A moment hierarchy for spins 1 on a disdyakis dodecahedron

All 26 sites have spin s = 1. H = Σ J Sᵢ·Sⱼ over 72 bonds:
J = 1 on the path 1–2–…–26, 1–4, 1–6, 1–8, 2–4, 2–8, 2–9, 2–18, 3–17, 3–18, 4–6, 4–15, 4–16, 4–17, 5–14, 5–15, 6–8, 6–14, 7–12, 7–14, 8–10, 8–11, 8–12, 9–18, 10–18, 10–21, 10–22, 11–22, 12–14, 12–22, 13–22, 13–25, 14–25, 14–26, 15–24, 15–26, 16–24, 17–19, 17–24, 18–20, 18–21, 19–24, 20–22, 20–23, 20–24, 22–25, 23–25, 24–26
It has 2.5×10¹² states and 48 site symmetries. Enclose its ground-state energy E₀.

Bounds are rounded outwards (lower ones down, upper ones up). Gaps and percentages come from the printed bounds.

Luttinger–Tisza. As a matrix, J + diag(μ) ⪰ 0 for μ = 2 on {1,3,5,7,9,11,13,16,19,21,23,26}, 3 on {2,6,10,12,15,17,20,25} and 4 on {4,8,14,18,22,24}. Then H + ½Σ μSᵢ² is a sum of squares, and E₀ ≥ −½Σ μ s(s+1) = −½(12×2×2 + 8×3×2 + 6×4×2) ≥ −72.000. With s² instead, unentangled states have ⟨H⟩ ≥ −36.000.

Or split H into solvable pieces and their symmetry images, and add up the minima. S(A) sums the spins on the sites A:
  0.25 S(1,2,4)² ≥ 0 [48 images]
Pairs in several pieces get their full J: 2×0.5 = 1 on 1–2, 1–4, 2–4 (and pairs equivalent by symmetry). Subtract the squares' s(s+1) terms, 36×2 = 72. So E₀ ≥ −72.

Singlets on 1–8, 2–9, 3–18, 4–16, 5–6, 7–12, 10–11, 13–25, 14–26, 15–24, 17–19, 20–23, 21–22 give E₀ ≤ −13×2 = −26.

Matrix-product states of spin 4 keeping 10, 30, 100 and 300 multiplets (72 s) certify E₀ ≤ −40.987, −43.240, −44.296 and −44.644. From below, minimize ⟨H⟩ over moments that obey ⟨O†O⟩ ≥ 0 for O in a growing span of operators, and two commutator conditions that any ground state meets. Quadratics are Sᵢ·Sⱼ, Sᵢ×Sⱼ and the symmetric traceless tensors SᵢᵃSⱼᵇ (also with i = j). Gaps are relative to the best trial energy, −44.644:
  the identity and the 26 spins, which is Luttinger–Tisza with the best μ (17 moments, <0.1 s): E₀ ≥ −72.000, gap 61%
  + quadratics on the 72 bonds (262 moments, 0.2 s): E₀ ≥ −49.268, gap 10%
  + quadratics on 216 pairs within distance 2 (1159 moments, 3 s): E₀ ≥ −46.687, gap 4.6%
  + quadratics on all 325 pairs (1333 moments, 7 s): E₀ ≥ −46.461, gap 4.1%
  + ⟨[H, Sᵢ·Sⱼ×Sₖ]⟩ = 0 (1333 moments, 7 s): E₀ ≥ −46.441, gap 4.0%
  + ⟨[O†, [H, O]]⟩ ≥ 0 (1333 moments, 24 s): E₀ ≥ −46.283, gap 3.7%
So −1.7802 ≤ E₀/26 ≤ −1.7170. Entanglement gains at least −36 + 44.644 = 8.644, and the enclosure's width, 1.639, is 19% of that.

The quadratics gain 25.539 in reaching −46.461. That bound falls to −49.299 (11% of the gain lost) without Sᵢ·Sⱼ, falls to −59.441 (51% of the gain lost) without Sᵢ×Sⱼ and barely changes without the tensors.

Uncertified mean ⟨Sᵢ·Sⱼ⟩ in the last relaxation (trial state in brackets), for 210 of the 325 pairs:
  distance 1: −0.812 (−0.789) on 24 pairs like 1–2, −0.627 (−0.627) on 24 pairs like 1–4, −0.490 (−0.445) on 24 pairs like 2–4
  distance 2: 0.868 (0.877) on 24 pairs like 1–3, −0.393 (−0.453) on 48 pairs like 1–10, 0.774 (0.801) on 12 pairs like 1–11, −0.351 (−0.400) on 24 pairs like 1–14
  distance 3: 0.706 (0.750) on 24 pairs like 1–13
  distance 4: 0.697 (0.733) on 6 pairs like 1–23
The pieces' gap of 61% arises as the trial state's unrounded correlations give 0.25 S(1,2,4)² ≈ 0.57 against 0.

With ⟨H⟩ at most the trial energy, quadratics and commutators certify that in any ground state ⟨Sᵢ·Sⱼ⟩, averaged over the 24 pairs like 2–4, is in [−0.857, −0.008], out of [−2, 1]. Likewise 1.2 ≤ S(S+1) ≤ 57.1, so the total spin is between 1 and 7.